Two strictly correlated electrons in a double dot

In continuous three-dimensional space, the density ρ is a sum of normalized Gaussians ∝ exp(−a|r − R|²) with centres R on the z axis: weight 1.5 with a = 1 at z = 0 and weight 0.5 with a = 0.5 at z = 1.5. At distance d the two electrons repel with 1/d. V is the least mean repulsion of any plan, a joint distribution of their positions with density ρ.

Bounds on V are rounded outwards (lower ones down, upper ones up). Percentages come from the printed numbers.

Let s be the distance from the z axis. Each electron has ⟨z⟩ = 0.375, a variance of 1.05 in z, and ⟨s²⟩ = 1.25. The mean d² is at most 4(1.05 + 1.25), which would need a fixed centre of mass. As 1/d is falling and convex in d², V ≥ 0.329, which misses by 12% of V (in percentages, the best upper bound below stands for V). Independent electrons would repel by 0.679 (uncertified).

Putting them on opposite sides of the axis keeps ρ and maximizes d² = (z − z′)² + (s + s′)², which leaves a transport problem in the half-plane of (z, s). On a mesh, a plan that pairs cells gives an upper bound. A bilinear Kantorovich potential with u(r) + u(r′) ≤ 1/d everywhere gives V ≥ ∫ρu. Both allow for the curvature of 1/d, at most 2/d³, inside the cells, and for the density beyond the mesh.
cells | V ≥ | V ≤ | gap/V | time
18×6 | 0.310 | 0.381 | 19% | 0.2 s
30×10 | 0.3618 | 0.3758 | 3.7% | 0.3 s
48×16 | 0.3703 | 0.3742 | 1.0% | 2 s
72×24 | 0.37226 | 0.37364 | 0.37% | 12 s
108×36 | 0.37287 | 0.37343 | 0.15% | 110 s

Moving the dots, with their shapes fixed (72×24 cells):
centres | V ≥ | V ≤
0, 0.375 | 0.4005 | 0.4021
0, 0.75 | 0.3941 | 0.3957
0, 2.25 | 0.3455 | 0.3468

The rest is uncertified, from the finest mesh. For an electron at a given z, the table has the density per unit length, the mean number to its left, its partner's mean position and distance, u on and off the axis, and half the Hartree potential on the axis, which an independent partner would give. Only the potentials' slopes are comparable.
z | per length | number to the left | partner's z | distance | u, s = 0 | u, s = 1 | ½v_H
−1 | 0.32 | 0.12 | 1.0 | 2.5 | 0.209 | 0.152 | 0.73
−0.5 | 0.69 | 0.37 | 1.3 | 2.6 | 0.274 | 0.207 | 0.90
0 | 0.91 | 0.78 | 1.1 | 2.8 | 0.321 | 0.239 | 0.99
0.5 | 0.78 | 1.22 | −0.5 | 2.6 | 0.341 | 0.233 | 0.95
1 | 0.49 | 1.54 | −0.6 | 2.6 | 0.269 | 0.193 | 0.82
1.5 | 0.29 | 1.72 | −0.5 | 2.7 | 0.190 | 0.139 | 0.68
2 | 0.19 | 1.84 | −0.3 | 3.0 | 0.119 | 0.084 | 0.56
2.5 | 0.12 | 1.92 | −0.2 | 3.2 | 0.059 | 0.035 | 0.47
3 | 0.06 | 1.97 | −0.04 | 3.4 | 0.008 | −0.009 | 0.39

The plan has a correlation coefficient of −0.54 along the axis and −0.69 across it. Its mean d² is 7.465, against the limit of 9.20, and d has mean 2.712 and spread 0.33. With 1.40 electrons below z = 0.75, both lie on one side of it with probability 0.40; the least possible is 0.40, and independence gives 0.58.